Quantum bond vibrations in a C₁₅H₁₁ skeleton with one four-membered ring and two six-membered rings

In a Su–Schrieffer–Heeger model without Coulomb terms, 15 π electrons in all, each of spin ½, move on 15 carbon atoms, bonded along 1–2–3–4–5–6–7–8–9–10–11–12–13–4, 5–10, 8–15–14–9. The one-electron matrix h has −t on each of the 17 bonds, and each t is the coordinate of its own untruncated oscillator, with the potential (t − 1)²/κ and the quantum ω. In units of an unstrained bond's hopping, κ = 0.6 and ω = 0.1. Enclose the ground energy E, counted from the free oscillators' zero-point energy.

Bounds are rounded outwards (lower ones down, upper ones up), and both terms of a bond's energy are rounded so as to lower it. The tables' gaps come from the printed numbers.

At t = 1, det(x + h) = x(x² − 2)(x¹² − 15x¹⁰ + 80x⁸ − 187x⁶ + 192x⁴ − 73x² + 3). The occupied Hückel levels are −2.497, −2.062, −1.554, −1.414, −1.111, −0.903, −0.216, 0, the last singly, which before rounding give −19.515. A Lewis structure that doubles 2–3, 4–13, 5–10, 6–7, 8–15, 9–14, 11–12, at t = 1.6, gives E ≤ −7·2.6 = −18.2.

At any geometry the electrons' energy is at least −tr|X|, with X = h − μ, and tr|X| ≤ tr(A + XA⁻¹X)/2 for every matrix A > 0. That is quadratic in the t's, so H lies above a set of softened harmonic oscillators. For μ = 0 and a diagonal A, each atom adds −A/2. A bond gains −ct², with c the mean of 1/A on its two atoms, and its ground energy is −c/(1 − κc) + (ω/2)(√(1 − κc) − 1).
A = 2.1, as in McClelland's bound, gives E ≥ −15·1.05 − 17(0.6667 + 0.0078) = −27.2165. Better, take A = 1.5 on the one atom with one bond, 2 on the nine atoms with two bonds and 2.4 on the five atoms with three bonds:
one bond of type 1–2: c = 7/12, 1 − κc = 13/20, energy −0.8975 − 0.0097
five bonds of type 2–2: c = 1/2, 1 − κc = 7/10, energy −0.7143 − 0.0082
seven bonds of type 2–3: c = 11/24, 1 − κc = 29/40, energy −0.6322 − 0.0075
four bonds of type 3–3: c = 5/12, 1 − κc = 3/4, energy −0.5556 − 0.0067
So E ≥ −(1·1.5 + 9·2 + 5·2.4)/2 − 1·0.9072 − 5·0.7225 − 7·0.6397 − 4·0.5623 = −26.9968.

From above, relaxing the bonds to t = 1 + κp, with p the bond order, moves the levels to −3.30, −2.72, −2.14, −1.96, −1.51, −1.27, −0.56, 0, at an elastic cost of 3.724. From the unrounded levels, that determinant gives E ≤ −23.184, and mixing in states with one phonon and one electron–hole pair gives E ≤ −23.238 (40 ms). The tables give upper minus lower bound relative to the upper bound's gain over Hückel, here 3.723. The choice A = |X|, with μ at the Fermi level, makes the inequality exact at one geometry, but here μ lies on the half-filled level, so |X| is singular. The first two rows are worked above, and the last bound is a separate certificate with a full matrix A.
A | E ≥ | gap
a number | −27.2165 | 107%
by number of bonds | −26.9968 | 101%
optimized (10 ms) | −23.596 | 9.6%

The optimized A leaves frequencies of 0.30 to 0.88 times ω. Against the determinant it loses 0.412, 33% of that in the potential's minimum and 67% in zero-point energy, while the phonon admixture gains 0.054. Uncertified:
bonds | relaxed t | mean t in the lower bound
1–2 | 1.50 | 1.50
2–3 | 1.31 | 1.31
3–4 | 1.36 | 1.36
4–5 | 1.25 | 1.26
4–13 | 1.34 | 1.34
5–6 | 1.40 | 1.39
5–10 | 1.29 | 1.29
6–7 | 1.37 | 1.37
7–8, 11–12 | 1.42 | 1.41
8–9 | 1.37 | 1.34
8–15 | 1.08 | 1.11
9–10 | 1.37 | 1.35
9–14 | 1.10 | 1.13
10–11 | 1.31 | 1.32
12–13 | 1.39 | 1.39
14–15 | 1.56 | 1.53

one change | range of relaxed t | E ≥, optimized A | E ≤ | gap
ω = 0.03 | as above | −23.390 | −23.201 | 5.1%
ω = 0.3 | as above | −24.099 | −23.329 | 20%
ω = 0.5 | as above | −24.544 | −23.405 | 29%
ω = 1 | as above | −25.540 | −23.554 | 49%
κ = 0.1 | 1.02 to 1.09 | −20.236 | −20.129 | 17%
κ = 0.2 | 1.04 to 1.18 | −20.915 | −20.746 | 14%
κ = 0.3 | 1.05 to 1.27 | −21.588 | −21.366 | 12%
κ = 1.2 | 1.11 to 2.16 | −27.637 | −27.022 | 8.2%
κ = 1.5 | 1.11 to 2.46 | −29.683 | −28.927 | 8.0%